A wire network of six cells at flux 2/5 per square

1 1 · ·
2 1 3 ·
4 5 3 3
6 5 5 ·

Equal digits mark the unit squares of one cell, and thin wires follow the cells' outlines. With f = 2/5 flux quanta per square, bound the lowest eigenvalue λ of (−i d/ds − a)², where a is the vector potential along a wire and junctions are Kirchhoff. In a superconductor, λ sets the Little–Parks shift of Tc.

Bounds are rounded outwards (lower ones down, upper ones up). Percentages come from the printed bounds.

From the picture's lower left corner, the junctions are at A(0, 3), B(2, 3), C(0, 2), D(1, 2), E(2, 2), F(0, 1), G(1, 1), H(3, 1), I(1, 0). A ring of length P whose flux is δ from an integer costs at least (2πδ/P)². Share out each wire's kinetic energy among rings:

cells enclosed | wires | P | flux | level | share | share×level ≥
2 | AC AD CD | 4 | 2/5 | π²/25 | 1/6 | 0.0657
3 | BE BH EH | 8 | 6/5 | π²/400 | 1/6 | 0.0041
4 | CD CF DG FG | 4 | 2/5 | π²/25 | 1/6 | 0.0657
6 | FG FI GI | 4 | 2/5 | π²/25 | 1/6 | 0.0657
1, 2 | AB AC BE CD DE | 8 | 8/5 | π²/100 | 1/6 | 0.0164
1, 3 | AB AD BH DE EH | 14 | 12/5 | 4π²/1225 | 1/3 | 0.0107
1, 5 | AB AD BE DG EH GI HI | 14 | 12/5 | 4π²/1225 | 1/3 | 0.0107
3, 5 | BE BH DE DG GI HI | 12 | 12/5 | π²/225 | 1/3 | 0.0146
5, 6 | DE DG EH FG FI HI | 10 | 8/5 | 4π²/625 | 1/6 | 0.0105
1, 2, 3, 4, 5 | AB AC BH CF FG GI HI | 16 | 22/5 | π²/400 | 1/6 | 0.0041

No wire's shares may exceed 1 in all, and each wire collects share×level from every ring through it. The phase θ is for later.

wire | cells beside it | ℓ | θ = 2πf∫x dy | share used | cost per probability
AB | 1 | 4 | −8π/5 | 1 | 0.0164 + 0.0107 + 0.0107 + 0.0041 = 0.0419
AC | 2 | 1 | 0 | 1/2 | 0.0657 + 0.0164 + 0.0041 = 0.0862
AD | 1, 2 | 2 | −4π/5 | 5/6 | 0.0657 + 0.0107 + 0.0107 = 0.0871
BE | 1, 3 | 1 | −8π/5 | 1 | 0.0041 + 0.0164 + 0.0107 + 0.0146 = 0.0458
BH | 3 | 5 | −28π/5 | 1 | 0.0041 + 0.0107 + 0.0146 + 0.0041 = 0.0335
CD | 2, 4 | 1 | 0 | 1/2 | 0.0657 + 0.0657 + 0.0164 = 0.1478
CF | 4 | 1 | 0 | 1/3 | 0.0657 + 0.0041 = 0.0698
DE | 1, 5 | 1 | 0 | 1 | 0.0164 + 0.0107 + 0.0146 + 0.0105 = 0.0522
DG | 4, 5 | 1 | −4π/5 | 1 | 0.0657 + 0.0107 + 0.0146 + 0.0105 = 0.1015
EH | 3, 5 | 2 | −8π/5 | 1 | 0.0041 + 0.0107 + 0.0107 + 0.0105 = 0.0360
FG | 4, 6 | 1 | 0 | 2/3 | 0.0657 + 0.0657 + 0.0105 + 0.0041 = 0.1460
FI | 6 | 2 | 0 | 1/3 | 0.0657 + 0.0105 = 0.0762
GI | 5, 6 | 1 | −4π/5 | 1 | 0.0657 + 0.0107 + 0.0146 + 0.0041 = 0.0951
HI | 5 | 3 | −12π/5 | 1 | 0.0107 + 0.0146 + 0.0105 + 0.0041 = 0.0399

The cheapest wire bounds the whole, so λ ≥ 0.0335, set by BH. From above, London's trial state has constant modulus. If its phase winds (1, 0, 1, 1, 1, 0) times around the cells, its loop currents 2πj obey Kirchhoff's equations, with lengths as resistances and winding − flux as the source:

8j₁ − 2j₂ − j₃ − j₅ = 1 − 6/5
−2j₁ + 4j₂ − j₄ = −2/5
−j₁ + 8j₃ − 2j₅ = 1 − 6/5
−j₂ + 4j₄ − j₅ − j₆ = 1 − 2/5
−j₁ − 2j₃ − j₄ + 8j₅ − j₆ = 1 − 6/5
−j₄ − j₅ + 4j₆ = −2/5

Thus j ≈ (−0.06325, −0.10922, −0.04384, 0.08963, −0.04373, −0.08852), and Σj×(right side) ≈ 0.16304. Times 4π², over the total length 26, this gives λ ≤ 0.2476. The windings (2, 0, 1, 1, 1, 0) give the next-lowest value, 0.2890.

Solving on each wire gives an exact count. The levels below k² number Σ⌊kℓ/π⌋ plus the negative pivots of the Hermitian matrix with diagonal Σ cot kℓ and off-diagonals −Σexp(iθ)/sin kℓ.

Here every kℓ is below π, so only the pivots count.

k | pivots, A to I | count
0.3036 | 5.00, 3.39, 7.19, 9.53, 3.35, 6.13, 6.59, 0.363, 0.010 | 0
0.3037 | 5.00, 3.39, 7.19, 9.52, 3.35, 6.13, 6.59, 0.360, −0.017 | 1

The count gives 0.092172 ≤ λ ≤ 0.092234. The rings reach 36% of that upper bound, and London's exceeds it by 168%.

The three methods at this and other fields:

flux f | rings' bound, best shares | λ | London's bound | windings
1/20 | 0.0202 | 0.0340 to 0.0341 | 0.0350 | (0, 0, 0, 0, 0, 0)
1/10 | 0.0392 | 0.0966 to 0.0967 | 0.122 | (0, 0, 0, 0, 1, 0)
1/5 | 0.0616 | 0.133 to 0.134 | 0.150 | (1, 0, 0, 0, 1, 0)
3/10 | 0.0268 | 0.0661 to 0.0662 | 0.165 | (1, 0, 1, 0, 1, 0)
2/5 | 0.0353 | 0.092172 to 0.092234 | 0.248 | (1, 0, 1, 1, 1, 0)
1/2 | 0.0951 | 0.145 to 0.146 | 0.311 | (2, 0, 1, 1, 2, 0)